Bose–Bose mixture on the diamond chain at filling 1/2 + 1/2

Each site of the infinite diamond chain (each hub A is linked to the next through two B sites, which share a rung) holds any number of bosons a and b, with n = n_a + n_b. An A site (1/3 of all) has 4 side bonds, and a B site has 2 side bonds and 1 rung bond.
H = −Σ_side K_ij − Σ_rung K_ij + Σ u_i, with K_ij = a_i†a_j + b_i†b_j + h.c. and u = 8n_a(n_a − 1) + 8n_b(n_b − 1) + 24n_a n_b.
Bound e, the lowest energy per site at mean density ⟨n_a⟩ = 1/2 and ⟨n_b⟩ = 1/2.

Bounds and percentage ranges are rounded outwards (lower ends down, upper ends up). Gaps and other percentages come from the printed numbers.

Anderson's bound writes H as a sum of overlapping cluster Hamiltonians h, each at least its lowest level. A chemical potential handles the density: replacing u by v = u − 7n shifts e by −7. Each h conserves N = Σ n, so small N can be diagonalized (levels at or near the minimum are rounded down, to certified floors). For the tail of large N, h is bounded by a sum of one-site floors, since ±K_ij ≤ n_i + n_j, and minimizing over the composition gives u ≥ 8n² − 8n.
A side bond, from A to B, has h = −K₁₂ + ¼v₁ + (1/3)v₂. On |0, ab⟩, |b, a⟩, |a, b⟩, |ab, 0⟩ it is [10/3, −1, −1, 0; −1, −49/12, 0, −1; −1, 0, −49/12, −1; 0, −1, −1, 5/2]. For N = 0…3 the lowest levels, with their (N_a, N_b), are 0, −3.083 (1, 0), −4.8234 (2, 0), −3.758 (3, 0). For whole n the floor is 2n² − 4.75n ≥ 2n − 5.5 on A and (8/3)n² − 6n ≥ 2n − 16/3 on B, so h ≥ 2N − 65/6, which is at least −2.8334 from N = 4 on.
A rung bond has h = −K₁₂ + (1/3)(v₁ + v₂). On |a, b⟩, |ab, 0⟩ (symmetrized) it is [−14/3, −2; −2, 10/3]. For N = 0…2 the lowest levels, with their (N_a, N_b), are 0, −3.333 (1, 0), −5.3334 (2, 0). For whole n the floor is (8/3)n² − 6n ≥ 2n − 16/3 on each end, so h ≥ 2N − 32/3, which is at least −4.6667 from N = 3 on.
So e ≥ 7 + 4/3 × (−4.8234) + 1/3 × (−5.3334) ≥ −1.209.

For the star of bonds around an A site, let h be 0.82u − 5.16n at the centre, plus the mean of 0.48u − 1.64n − 2.32K over its 4 side neighbours. For N = 0…9 the lowest levels, with their (N_a, N_b), are 0, −5.428 (1, 0), −6.322 (2, 0), −7.003 (3, 0), −7.472 (4, 0), −7.6792 (5, 0), −6.938 (6, 0), −5.825 (7, 0), −4.383 (8, 0), −2.569 (9, 0). For whole n the floor is 6.56n² − 14.04n ≥ 3n − 10.48 on the centre and 0.96n² − 1.95n ≥ 3n − 6.21 on each of 4 tips, so h ≥ 3N − 35.32, which is at least −5.32 from N = 10 on.
For the star of bonds around a B site, let h be 0.66u − 4.56n at the centre, plus the mean of 0.09u − 0.425n − 0.84K over its 2 side neighbours, plus 0.1u − 0.63n − 0.5K for its rung neighbour. For N = 0…8 the lowest levels, with their (N_a, N_b), are 0, −4.7 (1, 0), −5.478 (2, 0), −5.885 (3, 0), −6.123 (4, 0), −5.918 (5, 0), −5.48 (6, 0), −4.761 (7, 0), −3.766 (8, 0). For whole n the floor is 5.28n² − 11.18n ≥ 0.9n − 6.8 on the centre, 0.36n² − 0.9925n ≥ 0.9n − 2.4375 on each of 2 tips and 0.8n² − 1.93n ≥ 0.9n − 2.46 on one tip, so h ≥ 0.9N − 14.135, which is at least −6.035 from N = 9 on.
The stars add up to H with u replaced by u − 6.01n, so e ≥ 6.01 + 1/3 × (−7.6792) + 2/3 × (−6.123) ≥ −0.632.

Trial states bound e from above. The best Gutzwiller product of one-site states that was found without phase separation has probabilities P(0), P(1), … ≈ 0.016, 0.968, 0.016, <0.001, … with |⟨a⟩| = 0.21 and |⟨b⟩| = 0.21 on A, and 0.012, 0.976, 0.012, <0.001, … with |⟨a⟩| = 0.18 and |⟨b⟩| = 0.18 on B. From its unrounded amplitudes, on-site energy 0.2349 and hopping −0.2408 give e ≤ −0.005. Products of clusters of 2 sites, holding 1/4 of the side bonds and 1/2 of the rung bonds, give −0.123. A pair gas starts from n = 1 everywhere, each boson in the same superposition, with energy 0. Exciting a bond to the normalized first-order correction to its two sites costs Δ = 240/13, with matrix element τ = 1.961 on side and rung bonds. Let ψ be the square root of a distribution that excites disjoint bonds with weight y² each, y = 0.1. As ψ ≥ 0 and no off-diagonal element of H is positive, other hops can be dropped, and a bond that is excited with probability w adds at most w(Δ − 2τ/y). The monomer–dimer recursion gives w ≥ 0.009437 and 0.009529. With 4/3 and 1/3 bonds per site that adds at most −0.327, so e ≤ −0.327. Matrix-product states of bond dimension 2, 4, 8 and 12 give −0.215, −0.410, −0.422 and −0.431. Separating the species, each at density 1, in a matrix-product state, gives 1/2 × (−0.525) + 1/2 × (−0.525), or e ≤ −0.525.

In the table, a cluster's bonds first have equal weights within a class, each with its share of its ends. Then each u, n_a, n_b and bond gets its own weight. The chemical potential is optimized for every entry. Sectors up to the listed N (lower for a row's smaller clusters) are certified one by one, on symmetric states, which hold the lowest level by Perron–Frobenius. A star's rim is the bonds among its tips. Gaps from the reweighted bounds to −0.525 are relative to T = 1.17, the size of the hopping energy in the phase-separated state.
clusters | sites | N ≤ | states in the largest sector | e ≥ (equal) | e ≥ (reweighted) | gap | seconds
bonds | 2, 2 | 18 | 100 | −1.209 | −1.207 | 58% | 2
pairs of adjacent bonds of one class + rung bonds | 3, 3, 2 | 7 | 78 | −0.966 | −0.915 | 33% | 0.6
triangles | 3 | 7 | 78 | −0.865 | −0.865 | 29% | 0.1
two triangles on one bond | 4 | 8 | 349 | −0.687 | −0.687 | 14% | 0.5
stars | 5, 4 | 10 | 983 | −0.692 | −0.632 | 9.1% | 3
stars with their rims | 5, 4 | 10 | 2288 | −0.678 | −0.630 | 9.0% | 4

Once averaged over the lattice's symmetries, a state has the same ⟨n⟩, ⟨u⟩ and ⟨K⟩ throughout each class, and reweighting exploits that. The optimum of the equally weighted stars with their rims has these uncertified averages:
part | averages | its best share of the class's u or K
α: 1 A site of degree 4 | ⟨n⟩ = 1.01, ⟨u⟩ = 1.09 | 0.84
β: 4 B sites of degree 2 | ⟨n⟩ = 1.00, ⟨u⟩ = 0.62 | 0.34
4 side bonds α–β | ⟨K⟩ = 0.86 | 0.63
2 rung bonds β–β | ⟨K⟩ = 0.84 | 0.18
γ: 2 B sites of degree 3 | ⟨n⟩ = 1.00, ⟨u⟩ = 0.82 | 0.66
δ: 2 A sites of degree 2 | ⟨n⟩ = 1.00, ⟨u⟩ = 0.81 | 0.16
4 side bonds γ–δ | ⟨K⟩ = 0.93 | 0.37
1 rung bond γ–γ | ⟨K⟩ = 0.81 | 0.82
After reweighting, ⟨u⟩ = 0.98 on A sites, ⟨u⟩ = 0.72 on B sites, ⟨K⟩ = 0.87 on side bonds and ⟨K⟩ = 0.82 on rung bonds. Leaving the weights of n, of u or of the bonds unoptimized gives −0.657, −0.675 or −0.661. With all weights free, also making equivalent sites agree on every P(n) up to n = 4 gives −0.629. Thus −0.629 ≤ e ≤ −0.525, and the Gutzwiller bound is too high by 44% to 54% of T.

With the hopping scaled by s, using reweighted stars:
s | e ≥ | Gutzwiller e ≤
1/4 | −0.030 | 0.000
1/2 | −0.131 | 0.000
3/4 | −0.327 | 0.000
5/4 | −1.045 | −0.184
3/2 | −1.550 | −0.528
2 | −2.752 | −1.489
As e is concave in s, the true hopping energy at s = 1 is at least (−1.55 + 0.525)/0.5 = −2.05 and at most (−0.525 + 0.327)/0.25 = −0.792.